Shifting the density of four strictly correlated atoms on 10 sites of a triangular lattice

A finite lattice model has four atoms, at most one per site. Along two unit vectors at 60°, the sites are A (5,0), B (3,1), C (4,1), D (2,2), E (3,2), F (1,3), G (2,3), H (1,4), J (0,5), K (1,5):

       A
    B C
   D E
  F G
   H
  J K

The soft-core pair energy 200/(1 + r⁶/64) is rounded to w = 197, 141, 100, 31, 16, 7, 6, 3, 1, 1 at squared distances r² = 1, 3, 4, 7, 9, 12, 13, 16, 21, 25. For 0 ≤ x ≤ 0.7 the mean occupations are ρ = A x, B 0.4, C 0.3, D 0.7 − x, E 0.7 − x, F 0.5, G 0.6, H 0.4, J 0.1 + x, K 0.3. A plan is a mixture of configurations (lists of occupied sites) with these means, and V(x) is the least mean repulsion of any plan.

The pair energies are
    B   C   D   E   F   G   H   J   K
A 141 197  31 100   6  16   3   1   1
B     197 197 197 100 141  31   6   7
C         141 197  31 100  16   3   6
D             197 197 197 141  31  31
E                 141 197 100  16  31
F                     197 197 141 100
G                         197 100 141
H                             197 197
J                                 197

Lower bounds. For a potential u on the sites, let c be the least of repulsion minus summed u over the 210 configurations. Averaging over a plan gives V(x) ≥ c + Σ u_i ρ_i(x), a line of slope u_A + u_J − u_D − u_E. Each u below is optimal at the stated x, and a configuration that attains c is in brackets.
1. At x = 0, u = (0, 303, 219, 426, 413, 340, 437, 269, 21, 77) has c = 644 − 1203 = −559 (ADFG) and Σuρ = 1339.2 − 818x, so V ≥ 780.2 − 818x.
2. At x = 0.7, u = (0, 108, 71, 79, 133, 164, 243, 217, 159, 159) has c = 405 − 510 = −105 (ABGJ) and Σuρ = 591.1 − 53x, so V ≥ 486.1 − 53x.
3. Lines 1 and 2 cross at x ≈ 0.38, where u = (0, 197, 122, 235, 289, 296, 363, 283, 104, 120) has c = 376 − 702 = −326 (ADGJ) and Σuρ = 1007.6 − 420x, so V ≥ 681.6 − 420x.
4. Lines 1 and 3 cross at x ≈ 0.25, where u = (0, 260, 190, 353, 362, 316, 426, 303, 94, 135) has c = 585 − 1082 = −497 (ADGH) and Σuρ = 1246.2 − 621x, so V ≥ 749.2 − 621x.
5. Lines 2 and 3 cross at x ≈ 0.53, where u = (0, 142, 111, 154, 208, 239, 297, 272, 117, 117) has c = 376 − 568 = −192 (ADGJ) and Σuρ = 796.8 − 245x, so V ≥ 604.8 − 245x.
6. Lines 1 and 4 cross at x ≈ 0.16, where u = (0, 275, 205, 383, 383, 331, 441, 272, 42, 98) has c = 644 − 1155 = −511 (ADFG) and Σuρ = 1280.2 − 724x, so V ≥ 769.2 − 724x.
7. Lines 3 and 4 cross at x ≈ 0.34, where u = (0, 265, 195, 346, 362, 334, 431, 321, 142, 158) has c = 376 − 919 = −543 (ADGJ) and Σuρ = 1275.7 − 566x, so V ≥ 732.7 − 566x.
8. Lines 3 and 5 cross at x ≈ 0.44, where u = (0, 197, 114, 219, 273, 301, 355, 275, 117, 120) has c = 376 − 691 = −315 (ADGJ) and Σuρ = 978.6 − 375x, so V ≥ 663.6 − 375x.
9. Lines 2 and 5 cross at x ≈ 0.62, where u = (0, 130, 71, 114, 168, 199, 265, 252, 159, 159) has c = 379 − 541 = −162 (ABHJ) and Σuρ = 693.6 − 123x, so V ≥ 531.6 − 123x.
10. Lines 1 and 6 cross at x ≈ 0.12, where u = (0, 289, 205, 410, 399, 358, 455, 299, 53, 109) has c = 644 − 1223 = −579 (ADFG) and Σuρ = 1353 − 756x, so V ≥ 774 − 756x.
11. Lines 4 and 6 cross at x ≈ 0.19, where u = (0, 269, 199, 371, 371, 325, 435, 266, 48, 98) has c = 644 − 1131 = −487 (ADFG) and Σuρ = 1250.8 − 694x, so V ≥ 763.8 − 694x.
12. Lines 5 and 8 cross at x ≈ 0.45, where u = (0, 145, 114, 157, 211, 239, 303, 275, 117, 120) has c = 376 − 577 = −201 (ADGJ) and Σuρ = 808.8 − 251x, so V ≥ 607.8 − 251x.

Upper bounds. At both ends, and wherever the highest line changes, a plan attains it:
x = 0: 0.3 BEFH + 0.2 CDFG + 0.2 DEGK + 0.1 BDEK + 0.1 CDGH + 0.1 DEGJ costs 0.3·766 + 0.2·863 + 0.2·794 + 0.1·660 + 0.1·792 + 0.1·738 = 780.2.
Lines 1 and 10, x = 6.2/62 = 0.1: 0.3 BCFH + 0.3 DEGK + 0.2 DEGJ + 0.1 ADFG + 0.1 BEFH costs 0.3·572 + 0.3·794 + 0.2·738 + 0.1·644 + 0.1·766 = 698.4.
Lines 10 and 6, x = 4.8/32 = 0.15: 0.25 BCFH + 0.25 DEGJ + 0.15 BEFK + 0.15 DEGK + 0.1 ADGH + 0.05 ADFG + 0.05 CFGH costs 0.25·572 + 0.25·738 + 0.15·576 + 0.15·794 + 0.1·585 + 0.05·644 + 0.05·738 = 660.6.
Lines 6 and 11, x = 5.4/30 = 0.18: 0.28 DEGJ + 0.24 BEFK + 0.16 ADGH + 0.1 BCFH + 0.08 CFGH + 0.06 BCGH + 0.06 CDFK + 0.02 ADFG costs 0.28·738 + 0.24·576 + 0.16·585 + 0.1·572 + 0.08·738 + 0.06·682 + 0.06·506 + 0.02·644 = 638.88.
Lines 11 and 4, x = 14.6/73 = 0.2: 0.3 DEGJ + 0.2 BCFH + 0.2 BEFK + 0.1 ADGH + 0.1 ADGK + 0.1 CFGH costs 0.3·738 + 0.2·572 + 0.2·576 + 0.1·585 + 0.1·417 + 0.1·738 = 625.
Lines 4 and 7, x = 16.5/55 = 0.3: 0.3 ADGJ + 0.2 BEFK + 0.2 CFGH + 0.1 BCFH + 0.1 BEHK + 0.1 DEGJ costs 0.3·376 + 0.2·576 + 0.2·738 + 0.1·572 + 0.1·563 + 0.1·738 = 562.9.
Lines 7 and 3, x = 51.1/146 = 0.35: 0.35 ADGJ + 0.2 BEFK + 0.2 CFGH + 0.1 BEHJ + 0.05 BCFH + 0.05 BEHK + 0.05 CFGK costs 0.35·376 + 0.2·576 + 0.2·738 + 0.1·547 + 0.05·572 + 0.05·563 + 0.05·575 = 534.6.
Lines 3 and 8, x = 18/45 = 0.4: 0.3 ADGJ + 0.2 BEHJ + 0.2 CFGK + 0.1 AFGH + 0.1 BCFH + 0.1 BEFK costs 0.3·376 + 0.2·547 + 0.2·575 + 0.1·616 + 0.1·572 + 0.1·576 = 513.6.
Lines 8 and 12, x = 55.8/124 = 0.45: 0.25 ADGJ + 0.25 BEHJ + 0.2 AFGK + 0.15 BCFH + 0.1 CFGK + 0.05 CFGJ costs 0.25·376 + 0.25·547 + 0.2·461 + 0.15·572 + 0.1·575 + 0.05·572 = 494.85.
Lines 12 and 5, x = 3/6 = 0.5: 0.3 AFGK + 0.2 ADGJ + 0.2 BEHJ + 0.1 BCFH + 0.1 BCHJ + 0.1 CFGJ costs 0.3·461 + 0.2·376 + 0.2·547 + 0.1·572 + 0.1·450 + 0.1·572 = 482.3.
Lines 5 and 9, x = 73.2/122 = 0.6: 0.3 AFGK + 0.3 BCHJ + 0.2 AFGJ + 0.1 ADGJ + 0.1 BEHJ costs 0.3·461 + 0.3·450 + 0.2·461 + 0.1·376 + 0.1·547 = 457.8.
Lines 9 and 2, x = 45.5/70 = 0.65: 0.3 BCHJ + 0.25 AFGJ + 0.25 AFGK + 0.05 ABHJ + 0.05 ADGJ + 0.05 AGHJ + 0.05 BEJK costs 0.3·450 + 0.25·461 + 0.25·461 + 0.05·379 + 0.05·376 + 0.05·514 + 0.05·454 = 451.65.
x = 0.7: 0.3 AFGJ + 0.3 BCHJ + 0.2 AFGK + 0.1 ABHJ + 0.1 AGJK costs 0.3·461 + 0.3·450 + 0.2·461 + 0.1·379 + 0.1·456 = 449.
Mixing neighbouring plans attains it in between, so V is exact throughout. Its greatest sag below its end-to-end chord is 80, and relative to that the largest gap was 68% with 2 lines, 22% with 3, 21% with 4, 4.7% with 5, 2.8% with 6 to 8, 1.3% with 9, 0.53% with 10 and 0.36% with 11.

At a kink two potentials are optimal, so their difference stops a combination of counts n from fluctuating:
x | slope | in every optimal plan
0.1 | −818 → −756 | 23n(JK) + 22n(H) + 16n(FG) + 7n(A) − n(D) = 38, and also n(DH) = 1
0.15 | −756 → −724 | 27n(AC) + 16n(JK) + 13n(BG) + 11n(E) = 40, and also n(ACJK) = 1
0.18 | −724 → −694 | 2n(J) + n(AK) − n(DE) = 0
0.2 | −694 → −621 | 55n(J) + 46n(HK) + 9n(A) − 9n(D) = 46, and also n(HJK) = 1
0.3 | −621 → −566 | 43n(J) + 18n(K) + 13n(FH) − 5n(AE) − 12n(D) = 26, and also n(ADEFH) = 2
0.35 | −566 → −420 | 38n(A) − 30n(BG) − 35n(CE) − 73n(D) = −65, and also n(CDE) = 1
0.4 | −420 → −375 | 21n(J) + 13n(F) + 8n(ABK) − 8n(DE) = 21, and also n(FJ) = 1
0.45 | −375 → −251 | 31n(DEF) + 26n(BG) = 57
0.5 | −251 → −245 | n(AFJ) − n(G) = 1
0.6 | −245 → −123 | 41n(JK) + 20n(A) + 14n(B) + 10n(H) + 4n(G) = 65, and also n(AB) = 1
0.65 | −123 → −53 | 35n(ACJK) + 13n(BG) = 83
For any bias b between −566 and −420, V(x) − bx is least at x = 0.35.